Delsarte–Yudin and Cohn–Woo three-point bounds for 25 particles on the sphere S⁶ with the Gaussian core exp(−1.2r²)

N = 25 classical particles lie on the unit sphere in ℝ⁷, and r is the chord between two. The energy E sums exp(−1.2r²) over all 300 pairs, and E₀ is its minimum.

Bounds are rounded outwards (lower ones down, upper ones up). The percentages that pairs and triples leave or close come from the printed bounds.

With t = x·y = 1 − r²/2, a pair has f(t) = exp(2.4t − 2.4). The zonal polynomials of S⁶ are P₁ = t, P₂ = (7t² − 1)/6, P₃ = (3t³ − t)/2, P₄ = (33t⁴ − 18t² + 1)/16, … By the addition theorem, each structure factor S_k = 1 + (2/25) Σ_pairs P_k(t) is a sum of squares. For h = Σ c_k P_k,
E = 312.5 c₀ − 12.5 h(1) + Σ_pairs (f − h) + 12.5 Σ_(k≥1) c_k S_k,
so E₀ ≥ 312.5 c₀ − 12.5 h(1) if h ≤ f and c₁, c₂, … ≥ 0.

Where should h touch f? The uniform moments are ⟨t^j⟩ = 0, 1/7, 0, 1/21, … If S₁ to S_m vanished, a particle's 24 partners would have Σ t^j = 25⟨t^j⟩ − 1 = −1, 18/7, −1, 4/21, … up to j = m. Rule m, the Gauss or Radau quadrature for these sums, puts w partners at each root t of a polynomial. As f's derivatives are nonnegative, its Hermite interpolant there is an h ≤ f. Each has c_k ≥ 0, and proves E₀ ≥ 12.5 Σ w f. The last column is the rule's own 1 + Σ w P_(m+1)(t), which no real configuration can make negative. All entries are calculated from the unrounded t and w.
m | polynomial | t (w) | f(t) | lower bound | S_(m+1)
1 | 24t + 1 | −1/24 (24) | 0.08208 | 24.62 | −3.0
2 | (t + 1)(161t − 11) | −1 (2.47), 0.068 (21.53) | 0.008230, 0.1069 | 29.01 | −2.2
3 | 119t² + 42t − 11 | −0.528 (7.4), 0.175 (16.6) | 0.02555, 0.1381 | 31.0194 | 0.83
At m = 4 the rule needs w = −2.7 at t = −1. Rule 3 has S₅ = 2.1, S₆ = 0.98, S₇ = 0.36, S₈ = 1.1, S₉ = 1.2, and nothing negative up to k = 16, so by duality those degrees add nothing.

For an explicit h of degree 3, round the nodes to −0.5, −0.5, 0.2, 0.2 (doubled where h is tangent). Calculated unrounded and shown to 6 decimals, f's divided differences are
order 0: 0.027324, 0.027324, 0.146607, 0.146607
order 1: 0.065577, 0.170405, 0.351857
order 2: 0.149754, 0.259217
order 3: 0.156376
h = 0.027324 + 0.065577(t + 0.5) + 0.149754(t + 0.5)² + 0.156376(t + 0.5)²(t − 0.2)
= 0.089732 + 0.22315t + 0.274855t² + 0.156376t³
= 0.128997 + 0.275275 P₁ + 0.23559 P₂ + 0.104251 P₃.
Here f − h = (t + 0.5)²(t − 0.2)² f⁽⁴⁾(ξ)/24 ≥ 0, h(1) = 0.744113 and E₀ ≥ 31.010.

Could real particles follow rule 3? Call its shells A, B. The polynomials ℓ_a = Σ ℓ_ak P_k that are 1 on shell a and 0 on the others are 0.249 − 1.4223 P₁, 0.751 + 1.4223 P₁. Sums of their products would be uniform averages, so a pair in shell c, at t, would carry 25 Σ ℓ_ak ℓ_bk P_k(t)/n_k − ℓ_a(1)δ_bc − ℓ_b(1)δ_ac triangles with the other sides a and b, where n_k = 1, 7 counts harmonics. The table uses the unrounded t and ℓ.
ab on c | Gram determinant | count
AA on A | −0.131 | 0.082
AB on A | 0.509 | 6.317
BB on A | 0.628 | 10.285
AA on B | 0.509 | 2.815
AB on B | 0.628 | 4.583
BB on B | 0.919 | 11.018
The count is positive, although a negative determinant forbids the triangle, for AA on A. About one particle, each of its B partners would see others at azimuthal cosines −0.576 (×4.583), 0.149 (×11.018), so (from the unrounded values) their structure factors on S⁵ would start 0, 0, 0.25, 1.08, 1.98, 0.76.

For three distinct particles x, y, z let u = x·y, v = x·z, p = y·z − uv and q = (1 − u²)(1 − v²). The zonal polynomials of the azimuths about x become Q₀ = 1, Q₁ = p, Q₂ = (6p² − q)/5, Q₃ = (8p³ − 3pq)/5, Q₄ = (80p⁴ − 48p²q + 3q²)/35, Q₅ = (24p⁵ − 20p³q + 3pq²)/7, … Averaged over triples, M_k[i, j] = 23⟨u^i v^j Q_k⟩ + ⟨u^(i+j) (1 − u²)^k⟩ is positive semidefinite, by the same addition theorem, and the Gram determinant requires q ≥ p². A semidefinite program adds this up to total degree D, and interval arithmetic verifies its bound.
D | moments | nearest shells t (w) with w > 0.06, uncertified | lower bound | seconds
6 | 22 | −0.53 (7.4), 0.18 (16.6) | no gain | 0.3
8 | 40 | −0.53 (7.4), 0.18 (16.6) | no gain | 0.4
10 | 66 | −0.63 (0.1), −0.53 (7.3), 0.1 (0.4), 0.18 (16.2) | 31.0222 | 0.5
12 | 101 | −0.53 (7.4), −0.05 (0.1), 0.18 (16.5) | 31.0229 | 1.4
14 | 146 | −0.53 (7.4), −0.11 (0.1), 0.18 (16.5) | 31.0235 | 4.2
16 | 203 | −0.53 (7.3), −0.25 (0.1), 0.18 (16.5) | 31.0241 | 13

The best of 1000 numerical descents has, numerically, 4 kinds of site (12 + 8 + 3 + 2), with t from −0.584 to 0.302. Its verified energy gives 31.0241 ≤ E₀ ≤ 31.0928. Random positions average 40.369, so the correlation energy (the amount that the upper bound saves) is 9.276. Pairs alone leave 0.79% of the correlation energy. Triples close 0% of that at D = 6, 0% at D = 8, 3.8% at D = 10, 4.8% at D = 12, 5.6% at D = 14 and 6.4% at D = 16, leaving 0.74%.

At D = 12 the gain over pairs (uncertified) falls to under 1% without q ≥ p², 93% without M₀, 47% without M₁ and under 1% without M₂. It stays above 95% without any one of M₃, M₄ and M₅. These tests don't cover the other constraints. At D = 16, S₁ to S₅ are 0, 0, 0.00030, 0.83, 2.1 in the relaxed optimum (where 0 means under 10⁻⁴) and 1.6×10⁻⁷, 0.00059, 0.0048, 0.93, 2.0 in the trial. On the trial, the certificate's slack comes from penalized triangles (53%), M₂ (34%), M₁ (6%) and smaller terms (7%).